Landau levels with both Rashba and Dresselhaus coupling

An electron in the continuum plane has H = ½π² + 0.4(σ_xπ_y − σ_yπ_x) + 0.3(σ_xπ_x − σ_yπ_y) − 0.05σ_z, with π = p + 0.25(−y, x) for a field B = 0.5, Pauli matrices σ and ħ = m = e = 1. With n the Landau index, the parity (−1)ⁿσ_z is conserved. Enclose E, the second Landau level of parity +1.

Bounds, including intermediate ones, are rounded outwards (lower ones down, upper ones up). Relative gaps and percentages come from the printed numbers.

The state (n, σ_z) has energy ½(n + ½) − 0.05σ_z. The Rashba term joins (n, ↑) to (n + 1, ↓), with the squared element 2·0.5·0.4²(n + 1) = 0.16(n + 1). The Dresselhaus term joins (n, ↓) to (n + 1, ↑), with 0.09(n + 1). The sector is a chain with energies aᵢ and bonds bᵢ from i to i + 1:
i | n, spin | aᵢ | bᵢ²
0 | 0, ↑ | 0.2 | 0.16
1 | 1, ↓ | 0.8 | 0.18
2 | 2, ↑ | 1.2 | 0.48
3 | 3, ↓ | 1.8 | 0.36
4 | 4, ↑ | 2.2 | 0.8
5 | 5, ↓ | 2.8 | 0.54
6 | 6, ↑ | 3.2 | 1.12
7 | 7, ↓ | 3.8 | 0.72
8 | 8, ↑ | 4.2 | 1.44
9 | 9, ↓ | 4.8 | 0.9
10 | 10, ↑ | 5.2 | 1.76
11 | 11, ↓ | 5.8 | 1.08

Cutting the chain gives upper bounds. For lower bounds, Cauchy–Schwarz trades each bond b of the tail for shifts −w and −b²/w of its two sites. If the tail then stays above ε, there are at most as many levels below ε as negative pivots dᵢ = aᵢ − ε − bᵢ²/dᵢ₊₁.

Keep 5 sites, with w alternating between 0.39 and 0.24 from b₄ on. Site 5 becomes 2.8 − 0.24 − 0.8/0.39 ≥ 0.508, and site 6 becomes 3.2 − 0.39 − 0.54/0.24 ≥ 0.560. Every two sites these rise by 0.18 and 0.25. At ε = 0.506:
  d₄ = 1.694 − 0.39 ≈ 1.304
  d₃ = 1.294 − 0.36/1.304 ≈ 1.01793
  d₂ = 0.694 − 0.48/1.01793 ≈ 0.22245
  d₁ = 0.294 − 0.18/0.22245 ≈ −0.5152
  d₀ = −0.306 + 0.16/0.5152 ≈ 0.0046
With one negative pivot, E ≥ 0.506. The plain cut at ε = 0.520 has
  d₄ = 1.68
  d₃ = 1.28 − 0.36/1.68 ≈ 1.0657
  d₂ = 0.68 − 0.48/1.0657 ≈ 0.2296
  d₁ = 0.28 − 0.18/0.2296 ≈ −0.504
  d₀ = −0.32 + 0.16/0.504 ≈ −0.0025
With two negative pivots, E ≤ 0.520.

Keep 10 sites, with w alternating between 0.21 and 0.35 from b₉ on. Site 10 becomes 5.2 − 0.35 − 0.9/0.21 ≥ 0.56428571, and site 11 becomes 5.8 − 0.21 − 1.76/0.35 ≥ 0.56142857. Every two sites these rise by 0.14 and 0.086. At ε = 0.50699619:
  d₉ = 4.29300381 − 0.21 ≈ 4.0830038
  d₈ = 3.69300381 − 1.44/4.0830038 ≈ 3.34032229
  d₇ = 3.29300381 − 0.72/3.34032229 ≈ 3.077455747
  d₆ = 2.69300381 − 1.12/3.077455747 ≈ 2.329066814
  d₅ = 2.29300381 − 0.54/2.329066814 ≈ 2.0611512943
  d₄ = 1.69300381 − 0.8/2.0611512943 ≈ 1.3048712153
  d₃ = 1.29300381 − 0.36/1.3048712153 ≈ 1.0171145147
  d₂ = 0.69300381 − 0.48/1.0171145147 ≈ 0.2210805476
  d₁ = 0.29300381 − 0.18/0.2210805476 ≈ −0.521179084
  d₀ = −0.30699619 + 0.16/0.521179084 ≈ 0.000000013
With one negative pivot, E ≥ 0.50699619. The plain cut at ε = 0.50699630 has
  d₉ = 4.2930037
  d₈ = 3.6930037 − 1.44/4.293004 ≈ 3.3575742
  d₇ = 3.2930037 − 0.72/3.3575742 ≈ 3.07856317
  d₆ = 2.6930037 − 1.12/3.07856317 ≈ 2.32919762
  d₅ = 2.2930037 − 0.54/2.32919762 ≈ 2.061164205
  d₄ = 1.6930037 − 0.8/2.061164205 ≈ 1.3048735364
  d₃ = 1.2930037 − 0.36/1.3048735364 ≈ 1.0171148955
  d₂ = 0.6930037 − 0.48/1.0171148955 ≈ 0.2210806143
  d₁ = 0.2930037 − 0.18/0.2210806143 ≈ −0.521178948
  d₀ = −0.3069963 + 0.16/0.521178948 ≈ −0.000000017
With two negative pivots, E ≤ 0.50699630.

In exact arithmetic, with gaps relative to the cyclotron energy 0.5:
sites | first w | lower | upper | relative gap | seconds
2 | 0.53 | 0.34 | 1.01 | 1.3 | 0.03
3 | 0.48 | 0.49 | 0.73 | 0.48 | 0.03
4 | 0.28 | 0.506 | 0.556 | 0.10 | 0.03
5 | 0.39 | 0.506 | 0.520 | 0.028 | 0.04
6 | 0.24 | 0.5069 | 0.5087 | 0.0036 | 0.04
8 | 0.22 | 0.506995 | 0.507015 | 4.0e-5 | 0.03
10 | 0.21 | 0.50699619 | 0.50699630 | 2.2e-7 | 0.04
12 | 0.21 | 0.50699619421 | 0.50699619457 | 7.2e-10 | 0.04

The eigenstate's weights on sites 0 to 9 are about 0.1991, 0.1173, 0.4319, 0.2004, 0.0424, 0.0080, 7.9e-4, 9.4e-5, 6.1e-6 and 5.2e-7 (uncertified). They give ⟨σ_z⟩ ≈ 0.348. Second-order perturbation theory from site 1 gives 0.8 + 0.16/0.6 − 0.18/0.4 ≈ 0.617, which is above the best upper bound by 22% of 0.5.

The first three levels of each parity:
parity | level | lower | upper
+1 | 1 | −0.04408 | −0.04407
+1 | 2 | 0.50699 | 0.50700
+1 | 3 | 1.04722 | 1.04723
−1 | 1 | 0.04445 | 0.04446
−1 | 2 | 0.49124 | 0.49125
−1 | 3 | 0.95985 | 0.95986
The ground level has parity +1, and the first gap lies between 0.08852 and 0.08854, against 0.1 without spin–orbit coupling.